Choosing moments to bound the energy of an acyclic C₁₂H₁₄ non-Kekulé diradical in the Pariser–Parr–Pople model

The molecule is C₁₂H₁₄, with the SMILES [CH2]C(=C)C=CC(=C)C=CC([CH2])=C. Its 12 carbons, numbered in that order, have one π orbital each, and the 11 bonds are 1–2–3, 4–5–6–7, 8–9–10–11, 2–4, 6–8 and 10–12. The Hamiltonian is H = −t Σ hᵢⱼ + U Σ nᵢ↑nᵢ↓ + Σ Vᵢⱼ(nᵢ − 1)(nⱼ − 1), where hᵢⱼ = Σσ (c†ᵢσ cⱼσ + h.c.) hops along a bond. Here t = 2.4 eV and U = 11.26 eV. The geometry is idealized as flat, with bonds of 1.4 Å and 120° angles; 1–2–4–5, 2–4–5–6, 4–5–6–8, 5–6–8–9, 6–8–9–10 and 8–9–10–12 are trans. The last sum has each pair of atoms once. At r Å apart, Vᵢⱼ is Ohno's form U/√(1 + (Ur/14.4)²) rounded to 0.01 eV, which at the shortest distances gives 7.59 eV at 1.40 Å, 5.25 eV at 2.425 Å and 4.68 eV at 2.80 Å.

E₀ is the lowest energy of this finite lattice model with 12 π electrons. Which of 11 families of constraints raise a lower bound on it most cheaply?

Bounds are rounded outwards (lower ones down, upper ones up), and in the table of candidates, shares between 1.5% and 2% are rounded down. Unless stated otherwise, gaps and percentages come from the printed numbers.

The Hückel levels are ±5.002, ±4.435, ±3.772, ±1.837, ±1.036 and 0 (twice) eV, so 12 free electrons leave an open shell, with two in the two orbitals at 0 eV, at a total of −32.16 eV. With the interaction, the best determinant found, with Sᶻ = 1, gives E₀ ≤ −21.35247 eV, and a Lanczos vector of spin 1 over 853,776 determinants gives E₀ ≤ −22.75377 eV. Their difference, 1.40130 eV, serves as the correlation energy.

A ground state makes the matrix ⟨A†B⟩ positive semidefinite for A, B in any list of operators, and has ⟨A†(Σnᵢ − 12)⟩ = 0, so the least ⟨H⟩ under these conditions is a lower bound. The first list has 1, cᵢσ, nᵢ, nᵢ↑nᵢ↓, cᵢ↑cᵢ↓, the spins Sᵢ and their adjoints. Averaging over spin rotations, particle–hole conjugation and the symmetry (1↔12, 2↔10, 3↔11, 4↔9, 5↔8) leaves 169 unknown moments, and the bound is −32.16322 eV, which up to rounding is no better than dropping the interaction. No state has the optimal moments found. They make atom 2 empty, single and double with probabilities p₀ = 0.000, p₁ = 1.000 and p₂ = 0.000, for which Cauchy–Schwarz limits √(⟨h₁₂⟩² + ⟨h₂₃⟩² + ⟨h₂₄⟩²) to √(8p₁)(√p₀ + √p₂) = 0.00, yet they have √(1.291² + 1.291² + 0.809²) = 2.00.

At atom 2 the equations of motion are
  [c₂↑, H] = −2.4c₁↑ − 2.4c₃↑ − 2.4c₄↑ + 11.26n₂↓c₂↑ + φc₂↑,
  [n₂↓c₂↑, H] = 11.26n₂↓c₂↑ + φn₂↓c₂↑ − 2.4(n₂↓c₁↑ − S⁻₂c₁↓ + c†₁↓c₂↑c₂↓) − 2.4(n₂↓c₃↑ − S⁻₂c₃↓ + c†₃↓c₂↑c₂↓) − 2.4(n₂↓c₄↑ − S⁻₂c₄↓ + c†₄↓c₂↑c₂↓),
where φ = 7.59(n₁ − 1) + 7.59(n₃ − 1) + 7.59(n₄ − 1) + 5.25(n₅ − 1) + … is the potential of the other atoms.
They suggest some of these 11 candidates, each taken together with adjoints, spin-rotated images and i ↔ j:
- Hubbard operators: nᵢ↓cᵢ↑ on the 12 atoms
- bond hops: c†ᵢσ cⱼσ′ on the 11 bonds
- bond pairs: cᵢσ cⱼσ′ on the 11 bonds
- spin-dressed electrons: Sᶻᵢcⱼ↑ + S⁻ᵢcⱼ↓ on the 11 bonds
- charge-dressed electrons: nᵢcⱼ↑ on the 11 bonds
- pair-dressed holes: c†ⱼ↓cᵢ↑cᵢ↓ on the 11 bonds
- spin twists: Sᵢ×Sⱼ on the 11 bonds
- spin-dressed Hubbard operators: Sᶻᵢ(nⱼ↓ − ½)cⱼ↑ + S⁻ᵢ(nⱼ↑ − ½)cⱼ↓ on the 11 bonds
- distant spin dressings: Sᶻᵢcₖ↑ + S⁻ᵢcₖ↓ on the 13 pairs i, k two bonds apart
- distant hops: c†ᵢσ cₖσ′ on the 13 pairs i, k two bonds apart
- three-site operators: the spin-½ parts of c†cc, one factor per atom, on the 13 connected triples

Each round tries every candidate left. The table gives the share of the remaining gap that it closes, and in brackets the moments that it adds. Of those that close at least 2% and a third of the round's largest share, the best per added moment is kept. A row ends when its family is kept. We stop after six rounds. Figures for sets whose bounds aren't printed use unrounded values.

candidate | round 1 | round 2 | round 3 | round 4 | round 5 | round 6
Hubbard operators | 55% (49)
bond hops | 83% (168) | 66% (168)
bond pairs | 31% (60) | 0% (60) | 19% (46)
spin-dressed electrons | 0% (110) | 18% (159) | 33% (152) | 38% (152)
charge-dressed electrons | 44% (110) | 48% (159) | 18% (152) | 9% (152) | 28% (236) | 20% (226)
pair-dressed holes | 31% (98) | 2% (153) | 9% (139) | 5% (139) | 21% (236) | 15% (236)
spin twists | 0% (30) | 0% (30) | 0.4% (85) | 1.6% (85) | 12% (72) | 6% (72)
spin-dressed Hubbard operators | 0% (123) | 1% (159) | 1% (159) | 0% (159) | 7% (237) | 6% (237)
distant spin dressings | 0% (140) | 23% (202) | 31% (202) | 25% (202) | 24% (306) | 20% (287)
distant hops | 0% (293) | <0.1% (280) | 48% (256) | 39% (246) | 35% (236)
three-site operators | 0% (789) | 1.6% (967) | 47% (893) | 42% (873) | 49% (1207) | 33% (1184)

round | added | moments | largest block | seconds for the kept set | E₀ ≥ | gap/correlation energy
1 | Hubbard operators | 218 | 14 | 0.03 | −27.03297 | 305%
2 | bond hops | 386 | 14 | 0.08 | −24.22918 | 105%
3 | bond pairs | 432 | 14 | 0.09 | −23.94484 | 85%
4 | spin-dressed electrons | 584 | 26 | 0.1 | −23.49048 | 53%
5 | distant hops | 820 | 26 | 0.4 | −23.22910 | 34%
6 | charge-dressed electrons | 1046 | 38 | 0.6 | −23.13641 | 27%

The distant spin dressings work together with the Hubbard operators: they raise the bound by under 0.001 eV in round 1, but by 0.991 eV in round 2. Once the bond hops are in, the gain from charge-dressed electrons falls from 2.034 eV to 0.260 eV. Leaving one family out of the final set multiplies its gap by 1.28 (Hubbard operators), 3.5 (bond hops), 1.25 (bond pairs), 1.83 (spin-dressed electrons), 1.39 (distant hops) and 1.24 (charge-dressed electrons).

Here are some uncertified moments of the optima found, beside the symmetry-averaged trial state's. Some spin correlations are left out.

moment | round 1 | round 2 | round 6 | trial state
⟨n₁↑n₁↓⟩ | 0.074 | 0.100 | 0.103 | 0.107
⟨n₂↑n₂↓⟩ | 0.216 | 0.202 | 0.199 | 0.201
⟨n₃↑n₃↓⟩ | 0.090 | 0.100 | 0.107 | 0.111
⟨n₄↑n₄↓⟩ | 0.189 | 0.168 | 0.174 | 0.178
⟨n₅↑n₅↓⟩ | 0.186 | 0.176 | 0.177 | 0.180
⟨h₁₂⟩ | 1.196 | 1.245 | 1.203 | 1.218
⟨h₂₃⟩ | 1.257 | 1.245 | 1.217 | 1.239
⟨h₂₄⟩ | 0.891 | 0.858 | 0.779 | 0.699
⟨h₄₅⟩ | 1.529 | 1.511 | 1.560 | 1.613
⟨h₅₆⟩ | 0.920 | 0.902 | 0.811 | 0.739
⟨S₁·S₂⟩ | – | – | −0.250 | −0.253
⟨S₂·S₃⟩ | – | – | −0.252 | −0.258
⟨S₂·S₄⟩ | – | – | −0.106 | −0.078
⟨S₄·S₅⟩ | – | – | −0.375 | −0.382

The mean occupations per one-electron orbital, each rounded on its own, are:

level | round 1 | round 2 | round 6 | trial state
−5.002 | 1.996 | 1.989 | 1.970 | 1.969
−4.435 | 1.993 | 1.985 | 1.961 | 1.955
−3.772 | 1.991 | 1.982 | 1.948 | 1.934
−1.837 | 1.926 | 1.932 | 1.888 | 1.889
−1.036 | 1.776 | 1.809 | 1.797 | 1.830
0.000 | 1.000 | 1.000 | 1.000 | 1.000
1.036 | 0.224 | 0.191 | 0.203 | 0.170
1.837 | 0.074 | 0.068 | 0.112 | 0.111
3.772 | 0.009 | 0.018 | 0.052 | 0.066
4.435 | 0.007 | 0.015 | 0.039 | 0.045
5.002 | 0.004 | 0.011 | 0.030 | 0.031

With the multipliers checked in interval arithmetic, the families kept give −23.13641 ≤ E₀ ≤ −22.75377 eV. For the plain Hubbard model on the same graph, in units of t, here is the bracket with the first list and Hubbard operators, and the share of it that one more family closes.

model | Hubbard, U = 1t | Hubbard, U = 2t | Hubbard, U = 4t
E₀ ≤ | −10.905 | −8.898 | −6.129
E₀ ≥ | −11.219 | −9.564 | −7.248
bond hops | 2% | 8% | 14%
bond pairs | 0% | 0% | 0%
spin-dressed electrons | 62% | 60% | 57%
charge-dressed electrons | 14% | 16% | 20%
pair-dressed holes | 11% | 9% | 8%
spin twists | 0% | 0% | 0%
spin-dressed Hubbard operators | 13% | 19% | 28%
distant spin dressings | 66% | 55% | 37%
distant hops | 0% | 0% | 0%
three-site operators | 12% | 14% | 14%